A ground-state mean from energy bounds: the transverse-field Ising model on an infinite chain with third-neighbour bonds

Each site has a spin ½ with Pauli matrices X, Y, Z, and a string is a product of these. H is the sum of h over all shifts of the site numbers. Its ground-state energy is e₀ for each copy of h. Enclose ⟨O⟩ in any ground state that those shifts leave unchanged, for
  (a) h = −2Z₁Z₂ − 2Z₁Z₄ − X₁
    O = Z₁Z₄
  (b) h = Z₁Z₂ + 2Z₁Z₄ − X₁
    O = −Z₁Z₂ − Z₁Z₄
  (c) h = −Z₁Z₂ − 3Z₁Z₄ − X₁
    O = Z₁Z₂
  (d) h = 4Z₁Z₂ + 2Z₁Z₄ − X₁
    O = X₁

Bounds are rounded outwards (lower ones down, upper ones up). Percentages come from the rounded numbers as printed.

(a) For an upper bound, take the uniform mixture with Z₁Z₂ = Z₂Z₃ = 1, repeated every two sites. Only products of the fixed strings have nonzero means, so ⟨Z₁Z₄⟩ = ⟨Z₂Z₅⟩ = 1, ⟨X₁⟩ = ⟨X₂⟩ = 0. The terms of h and of its shift by 1 give e₀ ≤ [−2 − 2 − 2 − 2]/2 = −4.

From here on, consider only states that H's shifts leave unchanged, so that a string and its shifts have the same mean. If K = h + λO has ⟨K⟩ ≥ L in every such state, then in a ground state λ⟨O⟩ is at least L minus the trial energy.

For λ = 2, K = −2Z₁Z₂ − X₁. On any set of mutually anticommuting strings P, Σ⟨P⟩² ≤ 1, because the operator Σ⟨P⟩P has the mean Σ⟨P⟩² and squares to that same number. These inequalities can be added with weights. The weighted sets
  1 × {Z₁Z₂, X₁}
add up to ⟨Z₁Z₂⟩² + ⟨X₁⟩² ≤ 1. By Cauchy–Schwarz, with each squared coupling divided by its coefficient in that sum,
  ⟨K⟩² ≤ 1·(4 + 1) = 5,
so ⟨O⟩ ≥ (−√5 + 4)/2 ≥ 0.881.

From above we keep the trivial ⟨O⟩ ≤ 1.

Hence 0.881 ≤ ⟨O⟩ ≤ 1.000, which is 6.0% of [−1, 1]. Numerically (uncertified, on a ring of 12 sites) ⟨O⟩ ≈ 0.984.

(b) For an upper bound, take the state (unnormalized, with Z = 1 on ↑), repeated every two sites:
  |↑↑⟩ + 7|↓↑⟩ + |↓↓⟩ on sites 2 and 5, with ⟨X₂⟩ = ⟨X₅⟩ = 14/51, ⟨Z₂⟩ = −49/51, ⟨Z₅⟩ = 49/51, ⟨Z₂Z₅⟩ = −47/51
A term's mean is the product of its parts' means in the blocks. The terms of h and of its shift by 1 give e₀ ≤ [(49/51)·(−49/51) + 2·(49/51)·(−49/51) − 14/51 + (−49/51)·(49/51) + 2·(−47/51) − 14/51]/2 = −7913/2601 ≤ −3.0422.

For λ = 1, K = Z₁Z₄ − X₁. The weighted sets
  1 × {Z₁Z₄, X₁}
add up to ⟨Z₁Z₄⟩² + ⟨X₁⟩² ≤ 1. By Cauchy–Schwarz,
  ⟨K⟩² ≤ 1·(1 + 1) = 2,
so ⟨O⟩ ≥ (−√2 + 3.0422) ≥ 1.627.

From above we keep the trivial ⟨O⟩ ≤ 2.

Hence 1.627 ≤ ⟨O⟩ ≤ 2.000, which is 9.3% of [−2, 2]. Numerically ⟨O⟩ ≈ 1.944.

(c) For an upper bound, take the state, repeated every two sites:
  |↓↓⟩ on sites 2 and 5, with ⟨X₂⟩ = ⟨X₅⟩ = 0, ⟨Z₂⟩ = ⟨Z₅⟩ = −1, ⟨Z₂Z₅⟩ = 1
The terms of h and of its shift by 1 give e₀ ≤ [−(−1)·(−1) − 3·(−1)·(−1) − (−1)·(−1) − 3]/2 = −4.

For λ = 1, K = −3Z₁Z₄ − X₁. The weighted sets
  1 × {Z₁Z₄, X₁}
add up to ⟨Z₁Z₄⟩² + ⟨X₁⟩² ≤ 1. By Cauchy–Schwarz,
  ⟨K⟩² ≤ 1·(9 + 1) = 10,
so ⟨O⟩ ≥ (−√10 + 4) ≥ 0.837.

From above we keep the trivial ⟨O⟩ ≤ 1.

Hence 0.837 ≤ ⟨O⟩ ≤ 1.000, which is 8.2% of [−1, 1]. Numerically ⟨O⟩ ≈ 0.984.

(d) For an upper bound, take the uniform mixture with Z₁Z₂ = Z₂Z₃ = −1, repeated every two sites. Then ⟨Z₁Z₄⟩ = ⟨Z₂Z₅⟩ = −1, ⟨X₁⟩ = ⟨X₂⟩ = 0. The terms of h and of its shift by 1 give e₀ ≤ [4·(−1) + 2·(−1) + 4·(−1) + 2·(−1)]/2 = −6.

For λ = 1, K = 4Z₁Z₂ + 2Z₁Z₄. The weighted sets
  2 × {Z₁Z₂}
  1 × {Z₁Z₄}
add up to 2⟨Z₁Z₂⟩² + ⟨Z₁Z₄⟩² ≤ 3. By Cauchy–Schwarz,
  ⟨K⟩² ≤ 3·(16/2 + 4) = 36,
so ⟨O⟩ ≥ (−√36 + 6) ≥ 0.000.

For λ = −1, K = 4Z₁Z₂ + 2Z₁Z₄ − 2X₁. The weighted sets
  2 × {Z₁Z₂, X₁}
  1 × {Z₁Z₄, X₁}
add up to 2⟨Z₁Z₂⟩² + ⟨Z₁Z₄⟩² + 3⟨X₁⟩² ≤ 3. By Cauchy–Schwarz,
  ⟨K⟩² ≤ 3·(16/2 + 4 + 4/3) = 40,
so ⟨O⟩ ≤ (√40 − 6) ≤ 0.325.

Hence 0.000 ≤ ⟨O⟩ ≤ 0.325, which is 16% of [−1, 1]. Numerically ⟨O⟩ ≈ 0.083.